The magnetization curve of the spin-(½, 1) Ising–Heisenberg bond-alternating chain with single-ion anisotropy

Each cell n ∈ ℤ has spins aₙ and bₙ of lengths ½ and 1 (ħ = 1), and

H = H₀ − h Sᶻ_total, with H₀ = Σₙ [aₙ·bₙ + 2 [bᶻₙaᶻₙ₊₁ + (bᶻₙ)²]].

Bound M, the ground state's Sᶻ per cell, for h ≥ 0.

Bounds on energies, M and h are rounded outwards (lower ones down, upper ones up). Widths come from the printed bounds.

Let e(h) be the ground-state energy per cell. At h = 2.8, the translates of

K = 0.84 a₂·b₂ + 0.16 a₃·b₃ + 0.88 bᶻ₁aᶻ₂ + 1.12 bᶻ₂aᶻ₃ + 0.58 (bᶻ₁)² + 0.78 (bᶻ₂)² + 0.64 (bᶻ₃)² − 2.16 aᶻ₂ − 0.64 aᶻ₃ − 0.88 bᶻ₁ − 1.22 bᶻ₂ − 0.7 bᶻ₃

add up to H. The lowest sectors of K begin at −1.105 for total Sᶻ = 0 (26 states), −1.60621 for 1 (22), −1.603 for 2 (13) and −1.52 for 3 (5). So e(2.8) ≥ −1.6063.

Below, L ≤ e comes in the same way from clusters of up to nine spins, with optimized weights. These are separate certificates, which are not printed, and L(2.8) = −1.60358 improves on the bound from K. A matrix-product state with ⟨H₀⟩ ≤ ε and magnetization m (both rounded safely) gives e ≤ U = ε − hm, rounded up. Reversing all spins shows that M ≥ 0 for h > 0. A ground state at h is a trial state at h′, so (h′ − h)M ≤ U(h) − L(h′), and the best h′ on each side gives the last column. A cluster certificate proves M = 1.5 for h > 4.001.

h | ε | m | U | L | proved M
0 | −0.40917 | 0 | −0.40917 | −0.40938 | within ±0.074
0.4 | −0.3686 | 0.1666 | −0.4352 | −0.4384 | 0.06 to 0.43
0.8 | −0.20349 | 0.5 | −0.60349 | −0.60358 | 0.412 to 0.501
1.2 | −0.20349 | 0.5 | −0.80349 | −0.80358 | 0.49977 to 0.50006
1.6 | −0.20349 | 0.5 | −1.00349 | −1.00358 | 0.49988 to 0.50008
2 | −0.20349 | 0.5 | −1.20349 | −1.20358 | 0.49992 to 0.50012
2.4 | −0.20349 | 0.5 | −1.40349 | −1.40358 | 0.49994 to 0.50023
2.8 | −0.20349 | 0.5 | −1.60349 | −1.60358 | 0.4999 to 0.5014
3.2 | −0.20349 | 0.5 | −1.80349 | −1.80404 | 0.49 to 0.75
3.6 | 1.50001 | 1 | −2.09999 | −2.10012 | 0.73 to 1.01
4 | 1.50001 | 1 | −2.49999 | −2.50001 | 0.99 to 1.5
4.4 | 3.5 | 1.5 | −3.1 | −3.1 | 1.5

The trial energy −0.20349 − 0.5h exceeds L(0.8) by at most 0.00009 and L(2.8) by at most 0.00009, so 0.5 − 0.00009/(h − 0.8) ≤ M ≤ 0.5 + 0.00009/(2.8 − h) in between. For 1.4 ≤ h ≤ 2.6, this keeps M within 0.49985 to 0.50045, where 1/2 is 1/3 of saturation. The trial state at h = 0.8 has, averaged over n, ⟨aᶻₙ⟩ = 0.402, ⟨bᶻₙ⟩ = 0.098, ⟨aₙ·bₙ⟩ = −0.458, ⟨bᶻₙaᶻₙ₊₁⟩ = 0.029 and ⟨(bᶻₙ)²⟩ = 0.098.

The trial energy 1.50001 − h exceeds L(3.6) by at most 0.00013 and L(4) by at most 0.00002, so 1 − 0.00013/(h − 3.6) ≤ M ≤ 1 + 0.00002/(4 − h) in between. For 3.7 ≤ h ≤ 3.9, this keeps M within 0.9987 to 1.0002, where 1 is 2/3 of saturation. The trial state at h = 3.6 has, averaged over n, ⟨aᶻₙ⟩ = 0.333, ⟨bᶻₙ⟩ = 0.667, ⟨aₙ·bₙ⟩ = −0.167, ⟨bᶻₙaᶻₙ₊₁⟩ = 0.167 and ⟨(bᶻₙ)²⟩ = 0.667.

At h = 2, the rows 0.8 and 2.8 give (−0.60358 + 1.20349)/1.2 ≤ M ≤ (−1.20349 + 1.60358)/0.8. That interval depends on the cluster (a run of sites in the order a₁, b₁, a₂, …) as follows.

best of up to three clusters of each length, by the sum of both L | L(0.8) | L(2.8) | M(2) | width, as a part of saturation | time
a₁b₁a₂ | −0.623 | −1.684 | 0.48 to 0.61 | 8.7% | 0.03 s
a₁…b₂ | −0.623 | −1.623 | 0.483 to 0.525 | 2.8% | 0.05 s
a₁…a₃ | −0.6058 | −1.6069 | 0.4980 to 0.5043 | 0.42% | 0.09 s
a₁…b₃ | −0.6058 | −1.6058 | 0.4980 to 0.5029 | 0.33% | 0.2 s
a₁…a₄ | −0.60389 | −1.60387 | 0.49966 to 0.50048 | 0.055% | 0.4 s
b₁…a₅ | −0.60386 | −1.60386 | 0.49969 to 0.50047 | 0.052% | 1 s
first table (up to 9 spins) | −0.60358 | −1.60358 | 0.49992 to 0.50012 | 0.013% | 5 s

The rounded table can't prove an exactly flat plateau, but it limits how wide one can be. A state of magnetization M has ⟨H₀⟩ ≥ L + hM for every row of the first table. To be a ground state it must lie at or below every trial energy, which is possible only between the fields listed here for chosen values of M, and in any case not beyond the saturation bound 4.001.

M | ⟨H₀⟩ ≥ | lowest h | highest h
0 | −0.40938 | 0 | (−0.3686 + 0.40938)/0.1666 ≤ 0.25
1/2 | −0.20358 | (−0.20358 + 0.3686)/(0.5 − 0.1666) ≥ 0.49 | (1.50001 + 0.20358)/(1 − 0.5) ≤ 3.41
1 | 1.49999 | (1.49999 + 0.20349)/(1 − 0.5) ≥ 3.40 | (3.5 − 1.49999)/(1.5 − 1) ≤ 4.01